Densest packings on the two-sublattice honeycomb lattice that avoid given separations

The infinite two-sublattice honeycomb lattice consists of the integer points (x, y) with x − y ≡ 1 (type A) or 2 (type B) mod 3, with metric R² = x² + xy + y². Each site has an occupation n = 0 or 1. Pairs fall into symmetry classes, and no two particles may form a pair of an excluded class.

class | R² | example | pairs per site
2 | 3 | (1,0) to (0,2), A–A | 3/2
2′ | 3 | (2,0) to (0,1), B–B | 3/2
5 | 9 | (−2,0) to (1,0), A–A | 3/2
5′ | 9 | (−1,0) to (2,0), B–B | 3/2
6 | 12 | (−2,0) to (0,2), A–A | 3/2

Bound the greatest density θ of this hard-core gas, over all configurations, when the excluded classes are {2, 2′}, {2, 2′, 5}, {2, 2′, 5, 5′} or {2, 2′, 5, 5′, 6}.

An inequality that holds in every state of a small cluster can be averaged over all the cluster's symmetry images. That makes it a linear constraint on θ = ⟨n⟩ in any configuration, periodic or not. Below, a, b, c, … are the values on a cluster's sites, in order, and brackets give the classes of their pairs. In terms of the densities on each type of site, θ = (θ_A + θ_B)/2.

Excluding {2, 2′}.
On the equilateral triangle a (1,0), b (−1,1), c (0,2) [types AAA; all pairs excluded], only one particle fits, so 1 − 3θ_A ≥ 0. Hence θ ≤ 2/3.
On the equilateral triangle a (1,−1), b (2,0), c (0,1) [types BBB; all pairs excluded], only one particle fits, so 1 − 3θ_B ≥ 0. With the constraints so far, θ ≤ 1/3.
With particles only where x ≡ 0 mod 3 (6-site √3×√3 cell), θ = 1/3 is attained.

Excluding {2, 2′, 5}.
On the rhombus a (0,−1), b (1,0), c (−1,1), d (0,2) [types AAAA; all pairs excluded], only one particle fits, so 1 − 4θ_A ≥ 0. With the constraints so far, θ ≤ 7/24.
With particles only at (1,0), (0,1), (3,1), (3,2), (−1,4), (0,4), (3,4), with periods (6,0), (0,6) (24-site 2√3×2√3 cell), θ = 7/24 is attained.

Excluding {2, 2′, 5, 5′}.
On the rhombus a (1,−1), b (−1,0), c (2,0), d (0,1) [types BBBB; all pairs excluded], only one particle fits, so 1 − 4θ_B ≥ 0. With the constraints so far, θ ≤ 1/4.
With particles only at (1,0), (1,2), with periods (2,2), (−2,4) (8-site 2×2 cell), θ = 1/4 is attained.

Excluding {2, 2′, 5, 5′, 6}.
On the centred hexagon a (2,−2), b (0,−1), c (3,−1), d (1,0), e (−1,1), f (2,1), g (0,2) [types AAAAAAA; all pairs excluded], only one particle fits, so 1 − 7θ_A ≥ 0. With the constraints so far, θ ≤ 11/56.
With particles only at (2,−3), (4,−1), (1,0), (−4,1), (0,1), (6,1), (2,3), (7,3), (2,4), (−2,5), (0,7), with periods (10,−2), (2,8) (56-site 2√7×2√7 cell), θ = 11/56 is attained.

excluded classes | sites in the largest cluster that the bound uses | upper bound | packing's density | gap relative to that density
{2, 2′} | 3 | 1/3 | 1/3 | 0
{2, 2′, 5} | 4 | 7/24 | 7/24 | 0
{2, 2′, 5, 5′} | 4 | 1/4 | 1/4 | 0
{2, 2′, 5, 5′, 6} | 7 | 11/56 | 11/56 | 0